A lower bound worked in full for the 1-aminoallyl radical (H₂CCHCHNH₂) with C2–H3 at 1.6 Å, (3e, 3o)

The model geometry is C1, with these bond lengths in Å: C1–C2 1.37; C2–C3 1.38; C3–N 1.38; C1–H1 1.07; C1–H2 1.08; C2–H3 1.08; C3–H4 1.08; N–H5 1.01; N–H6 1.01. Angles: C3–C2–C1 125°, N–C3–C2 123°, H3–C2–C1 118°, H1–C1–C2 121°, H2–C1–C2 121°, H4–C3–C2 121°, H5–N–C3 117°, H6–N–C3 115°. Dihedrals: N–C3–C2–C1 −176°, C3–C2–C1–H1 −179°, H2–C1–C2–C3 1°, H4–C3–C2–C1 −1°, H5–N–C3–C2 −156°, H6–N–C3–C2 −17°, H3–C2–C1–H1 0°. From there C2–H3 is set to 1.6 Å, the pieces moving rigidly. H is the Coulomb Hamiltonian of 3 electrons in the 3 natural orbitals of a doublet CASSCF/6-31G solution, with 14 inner orbitals kept full.

Orbitals (main atomic weights):
1: σ(C2–H3); H3 1s 50%, C2 2p 40%
2: mixed; C3 2p 49%, C1 2p 36%
3: σ*(C2–H3); H3 1s 50%, C2 2p 35%

With E_pq = Σ_σ a†_pσ a_qσ, and leaving out the constant energy of the nuclei and inner orbitals, H = Σ h_pq E_pq + ½ Σ (pq|rs)(E_pq E_rs − δ_qr E_ps). The integrals below, rounded to whole millihartrees (mEh), define this finite model, whose lower bounds say nothing about the continuum. Those not related to them by permutation symmetry are zero.
h₁₁ = −1237, h₂₂ = −722, h₃₃ = −870, h₁₃ = −36, h₂₃ = 3
(11|11) = 528, (22|22) = 362, (33|33) = 562, (11|22) = 241, (11|33) = 529, (22|33) = 246
(12|12) = 1, (13|13) = 166, (23|23) = 1
(11|12) = 1, (11|13) = −13, (11|23) = −2, (12|13) = −1, (12|22) = −1, (12|23) = 1, (12|33) = 1, (13|22) = 50, (13|23) = 1, (13|33) = −8, (22|23) = 1, (23|33) = −2

Enclose its lowest doublet energy E by a trial state and a certificate short enough to check.

Energy bounds are rounded outwards (lower ones down, upper ones up), and floors on eigenvalues and the certificate's constant are rounded down. Gaps come from the printed energies.

The determinant Φ with occupations |210⟩ has E₀ = 2h₁₁ + h₂₂ + (11|11) + 2(11|22) − (12|12) = −2187. These orthogonal functions have its spin:
E₃₁²Φ/2, with coupling to Φ (13|13) = 166, lies −2h₁₁ + 2h₃₃ − (11|11) + (33|33) − 2(11|22) + 2(22|33) + (12|12) − (23|23) = 778 above it
On Φ and these, H − E₀ has the lower triangle [0; 166, 778]. The coefficients 1, −0.2 give E ≤ −2187 − 35.28/1.04 ≤ −2220.92. Full CI, which is numerically exact, gives E ≤ −2220.953, so the correlation energy E₀ − E is 33.953 mEh.

On 3 electrons, H is a sum over pairs of K = (h + h′)/2 + v, where h and h′ act on the pair's two electrons and v is their repulsion. A doublet has on average 1.5 singlet and 1.5 triplet pairs. Each costs at least K's lowest eigenvalue for its spin (the D condition). The normalized pair 11 has 2×(−1237)/2 + 528 = −709.0, and 12 has (−1237 − 722)/2 + 241 ± 1. Here are K's blocks, as rounded lower triangles, each with a floor on its eigenvalues that was proved by exact elimination.
Singlet 11, 12, 13, 22, 23, 33: [−709.0; 1.4, −737.5; −43.8, −1.5, −358.5; 1.0, −1.4, 1.4, −360.0; −1.4, 33.0, 2.0, 3.5, −549.0; 166.0, 1.4, −36.8, 1.0, −0.7, −308.0] ≥ −770.9
Triplet 12, 13, 23: [−739.5; 0.5, −690.5; −31.0, 0, −551.0] ≥ −744.5
So E ≥ −1.5×770.9 − 1.5×744.5 = −2273.1, a gap of 154% of the correlation energy.

Holes give the Q condition. The full shell has the Fock elements F₁₁ = −1237 + 528 + 2×241 − 1 + 2×529 − 166 = 664, F₂₂ = −722 + 362 + 2×241 − 1 + 2×246 − 1 = 612, F₃₃ = −870 + 562 + 2×529 − 166 + 2×246 − 1 = 1075, F₁₂ = 1, F₁₃ = 42 and F₂₃ = −1, and the energy tr(h + F) = −478. Its 3 holes have −F for h and the same repulsion, and form 1.5 singlet and 1.5 triplet pairs.
Singlet 11, 12, 13, 22, 23, 33: [−136.0; 0.7, −396.0; −48.1, −2.5, −174.5; 1.0, −2.1, 1.4, −250.0; −1.4, 30.0, 1.5, 2.1, −596.5; 166.0, 1.4, −41.0, 1.0, −2.1, −513.0] ≥ −601.1
Triplet 12, 13, 23: [−398.0; −0.5, −506.5; −28.0, −0.5, −598.5] ≥ −602.4
So E ≥ −478 − 1.5×601.1 − 1.5×602.4 ≥ −2283.3, a gap of 184%.

Subtracting squares first does better. Let γ_pq = ⟨E_pq⟩ and Γ_pq,rs = Σ_στ ⟨a†_pσ a†_qτ a_sτ a_rσ⟩ = Γ_qp,sr = Γ_rs,pq in a real state, so that ⟨H⟩ = Σ h_pq γ_pq + ½ Σ (pr|qs) Γ_pq,rs. ‖B‖² is ⟨B†B⟩ summed over any spin components, P†_pq = a†_p↑a†_q↓ + a†_q↑a†_p↓ (one term if p = q), and σ_pq = a†_p σ a_q with Pauli's matrices.
s₁ = ‖P†₁₃ − 0.76P†₁₁ − 0.15P†₃₃‖² = 2.6001 − 1.5776γ₁₁ − 1.0225γ₃₃ + 1.82γ₁₃ + 0.2888Γ₁₁,₁₁ + Γ₁₃,₁₃ + Γ₁₃,₃₁ + 0.01125Γ₃₃,₃₃ − 1.52Γ₁₁,₁₃ + 0.114Γ₁₁,₃₃ − 0.3Γ₁₃,₃₃
s₂ = ‖P†₁₁ + 0.79P†₁₃ + 0.21P†₃₃‖² = 2.2923 − 1.6241γ₁₁ − 0.6682γ₃₃ − 1.9118γ₁₃ + 0.5Γ₁₁,₁₁ + 0.6241Γ₁₃,₁₃ + 0.6241Γ₁₃,₃₁ + 0.02205Γ₃₃,₃₃ + 1.58Γ₁₁,₁₃ + 0.21Γ₁₁,₃₃ + 0.3318Γ₁₃,₃₃
s₃ = ‖P†₂₂ − 0.02P†₁₂‖² = 1.0008 − 0.0004γ₁₁ − 1.0004γ₂₂ + 0.04γ₁₂ + 0.0004Γ₁₂,₁₂ + 0.0004Γ₁₂,₂₁ + 0.5Γ₂₂,₂₂ − 0.04Γ₁₂,₂₂
s₄ = ‖σ₁₃ − 0.2σ₃₁ − 0.01σ₂₂‖² = 0.12γ₁₁ + 0.0003γ₂₂ + 3γ₃₃ − 2.08Γ₁₃,₁₃ − 1.04Γ₁₃,₃₁ − 0.0003Γ₂₂,₂₂ + 1.2Γ₁₁,₃₃ + 0.032Γ₁₂,₂₃ + 0.016Γ₁₂,₃₂

In ⟨H⟩ − 133.8s₁ − 61.1s₂ − 62.5s₃ − 82.4s₄, these coefficients change:
constant: −2.6001×133.8 − 2.2923×61.1 − 1.0008×62.5 ≥ −550.51
γ₁₁: −1237 + 1.5776×133.8 + 1.6241×61.1 + 0.0004×62.5 − 0.12×82.4 ≈ −936.55
γ₂₂: −722 + 1.0004×62.5 − 0.0003×82.4 ≈ −659.5
γ₃₃: −870 + 1.0225×133.8 + 0.6682×61.1 − 3×82.4 ≈ −939.56
γ₁₂: −0.04×62.5 = −2.5
γ₁₃: −72 − 1.82×133.8 + 1.9118×61.1 ≈ −198.71
Γ₁₁,₁₁: 264 − 0.2888×133.8 − 0.5×61.1 ≈ 194.81
Γ₁₂,₁₂: 241 − 0.0004×62.5 ≈ 240.98
Γ₁₂,₂₁: 1 − 0.0004×62.5 ≈ 0.98
Γ₁₃,₁₃: 529 − 133.8 − 0.6241×61.1 + 2.08×82.4 ≈ 528.46
Γ₁₃,₃₁: 166 − 133.8 − 0.6241×61.1 + 1.04×82.4 ≈ 79.76
Γ₂₂,₂₂: 181 − 0.5×62.5 + 0.0003×82.4 ≈ 149.77
Γ₃₃,₃₃: 281 − 0.01125×133.8 − 0.02205×61.1 ≈ 278.15
Γ₁₁,₁₃: −26 + 1.52×133.8 − 1.58×61.1 ≈ 80.84
Γ₁₁,₃₃: 166 − 0.114×133.8 − 0.21×61.1 − 1.2×82.4 ≈ 39.04
Γ₁₂,₂₂: −2 + 0.04×62.5 = 0.5
Γ₁₂,₂₃: 2 − 0.032×82.4 ≈ −0.64
Γ₁₂,₃₂: 100 − 0.016×82.4 ≈ 98.68
Γ₁₃,₃₃: −16 + 0.3×133.8 − 0.3318×61.1 ≈ 3.87
Sharing each, unrounded, among its equal moments gives new integrals, and a new K.
Singlet 11, 12, 13, 22, 23, 33: [−546.93; 0.53, −556.07; −13.09, −1.50, −329.83; 1.00, −0.53, 1.41, −359.95; −1.41, −0.65, 1.38, 3.54, −552.53; 39.04, 1.41, −67.52, 1.00, −0.71, −383.27] ≥ −556.22
Triplet 12, 13, 23: [−558.02; 0.50, −489.36; 0.02, −0.63, −554.53] ≥ −558.03
So E ≥ −550.51 − 1.5×556.22 − 1.5×558.03 ≥ −2221.89, a gap of 2.8%, and with the short trial state −2221.89 ≤ E ≤ −2220.92.

What each square buys, with the weights optimized afresh each time:
square | E ≥ with those up to it | E ≥ with all but it
s₁ | −2248.8 | −2256.3
s₂ | −2237.8 | −2222.5
s₃ | −2232.5 | −2237.8
s₄ | −2221.9 | −2232.5

A semidefinite program over all squares of aa, a†a† and a†a (DQG) certifies −2220.955 (within 0.002 mEh).